Energy bounds for the spin-1 Ising–Heisenberg chain with bonds from the substitution A → AB, B → BABB

An infinite chain has spins Sₙ of length 1 (ħ = 1). A bond of type A adds SᶻₙSᶻₙ₊₁ to H, and one of type B adds 0.25 Sₙ·Sₙ₊₁. The letters are those of the infinite word that A → AB, B → BABB generates. Bound the ground-state energy per site, e.

Bounds are rounded outwards (lower ones down, upper ones up). Gaps come from the printed bounds.

The word begins ABBABBBABBABBABBBABBBABB. The letter counts transform by [[1, 1], [1, 3]], with leading eigenvalue 2 + √2, so A and B have frequencies (2 − √2)/2 and √2/2. Counting longer words in the substituted ones gives theirs likewise. Share each term equally among the windows of three spins that hold it. H is the sum of the windows' operators, so e is at least the mean of their lowest levels.

bonds | frequency | operator | lowest level
AB | (2 − √2)/2 | 0.5 Sᶻ₁Sᶻ₂ + 0.125 S₂·S₃ | −0.6496
BA | (2 − √2)/2 | 0.125 S₁·S₂ + 0.5 Sᶻ₂Sᶻ₃ | −0.6496
BB | −1 + √2 | 0.125 S₁·S₂ + 0.125 S₂·S₃ | −0.375

So e ≥ −0.5359.

On four spins equal shares give −0.5288. Shares may depend on the word, if they still add up along the chain. These optimized and rounded ones do better:

bonds | frequency | operator | lowest level
ABB | (2 − √2)/2 | 0.25 Sᶻ₁Sᶻ₂ + 0.1 S₂·S₃ + 0.05 S₃·S₄ | −0.4414
BAB | (2 − √2)/2 | 0.1 S₁·S₂ + 0.5 Sᶻ₂Sᶻ₃ + 0.1 S₃·S₄ | −0.7356
BBA | (2 − √2)/2 | 0.05 S₁·S₂ + 0.1 S₂·S₃ + 0.25 Sᶻ₃Sᶻ₄ | −0.4414
BBB | (−4 + 3√2)/2 | 0.05 S₁·S₂ + 0.15 S₂·S₃ + 0.05 S₃·S₄ | −0.3792

So e ≥ −0.5201.

On five spins equal shares give −0.5199. These optimized and rounded ones do better:

bonds | frequency | operator | lowest level
ABBA | 3 − 2√2 | 0.06 Sᶻ₁Sᶻ₂ + 0.02 S₂·S₃ + 0.02 S₃·S₄ + 0.06 Sᶻ₄Sᶻ₅ | −0.1679
ABBB | (−4 + 3√2)/2 | 0.06 Sᶻ₁Sᶻ₂ + 0.04 S₂·S₃ + 0.08 S₃·S₄ + 0.03 S₄·S₅ | −0.2709
BABB | (2 − √2)/2 | 0.06 S₁·S₂ + 0.44 Sᶻ₂Sᶻ₃ + 0.12 S₃·S₄ + 0.05 S₄·S₅ | −0.7156
BBAB | (2 − √2)/2 | 0.04 S₁·S₂ + 0.12 S₂·S₃ + 0.44 Sᶻ₃Sᶻ₄ + 0.07 S₄·S₅ | −0.7139
BBBA | (−4 + 3√2)/2 | 0.02 S₁·S₂ + 0.08 S₂·S₃ + 0.04 S₃·S₄ + 0.06 Sᶻ₄Sᶻ₅ | −0.2587

So e ≥ −0.5118.

From above, cut the chain into blocks in symmetrized ground states, so that cut bonds average to zero. For example, open blocks have ground energies −1.000 for A, −0.500 for B, −1.663 for ABB, −1.609 for BAB and −1.161 for BBB. Optimized cuts give e ≤ −0.353 for blocks of up to 2 spins, −0.425 for 4, −0.456 for 6, −0.470 for 8 and −0.477 for 10. With up to six, the main blocks are ABBAB (21% of the spins), ABBBA (20%) and BABBA (15%). After 5 substitutions A and B become blocks of 232 and 560 spins that tile the chain with the frequencies of A and B. On them, matrix-product states of bond dimension 16 have energies of at most −116.752 and −282.106, so the mean energy over the mean length gives e ≤ −0.50368.

In the optimized lower bounds below, each window may pass to the next any operator on their common spins, which can beat the shares printed above. A gap is the distance to −0.50368, as a fraction of |e| ≈ 0.50368.

spins | words | equal shares | gap | optimized | gap | time
3 | 3 | −0.5359 | 6.4% | −0.530 | 5.2% | 0.2 s
4 | 4 | −0.5288 | 5.0% | −0.5097 | 1.2% | 0.8 s
5 | 5 | −0.5199 | 3.2% | −0.50439 | 0.14% | 6 s

Hence −0.50439 ≤ e ≤ −0.50368. The lower bound comes from the optimized windows of five spins in this table, by a separate certificate that is not printed.